The saturation field of the spin-(½, 5/2) Heisenberg chain

Each cell n ∈ ℤ has spins aₙ and bₙ of lengths ½ and 5/2 (ħ = 1), and

H = H₀ − h Sᶻ_total, with H₀ = Σₙ [aₙ·bₙ + bₙ·aₙ₊₁].

Bracket h_sat, the least h at which the polarized state is a ground state.

Upper bounds are rounded up, after adding a tiny safety margin.

The polarized state has ⟨H₀⟩ = 2.5 per cell. A magnon (one spin lowered by a step) of momentum k costs an eigenvalue of h + T, where the Hermitian matrix T has

T_aa = −5, T_bb = −1, T_ab = 0.5√5 (1 + e^(−ik)).

With u = cos k, det(h + T) = h² − 6h − 2.5u + 2.5. This is h(h − 6) at k = 0 and (h − 5)(h − 1) at k = π. Over all k, the largest root in h occurs at k = 0. Below it a magnon lowers the energy, so h_sat ≥ h₁ = 6, where det(h + T) = −2.5(u − 1).

For each spin let ν = s − Sᶻ and β = S⁺/√(2s). Then, summing the quadratic form over sites, H = const + β†(h + T)β + V, with

V = Σₙ [ν(aₙ)ν(bₙ) + ν(bₙ)ν(aₙ₊₁) + (h − 1) ν(bₙ)(ν(bₙ) − 1)/5].

At h = 6, with |A|² = A†A, β†(h + T)β = Σₙ [(1/2) |a⁺ₙ + b⁺ₙ|² + (1/2) |b⁺ₙ + a⁺ₙ₊₁|²]. Every part is nonnegative at h₁, so h_sat = h₁ exactly.

For comparison, H is the sum of the translates of

K = a₁·b₁ + b₁·a₂ − h[(1/2) (aᶻ₁ + aᶻ₂) + bᶻ₁],

whose polarized state lies below all its states with 1, 2, 3 and 4 magnons beyond h ≈ 6.00000, 5.475, 2.632 and 1.714 respectively (no larger number needs more than the highest of these), so h_sat ≤ 6.00001.

With coupling g on bₙ·aₙ₊₁, the cluster b₁…b₃ confirms each h₁ as h_sat to 0.00001:

g | h₁ | reached at
−1 | √5 ≈ 2.2361 | k = π
0.25 | 3.75 | k = 0
0.5 | 4.5 | k = 0
1.5 | 7.5 | k = 0
2 | 9 | k = 0
3 | 12 | k = 0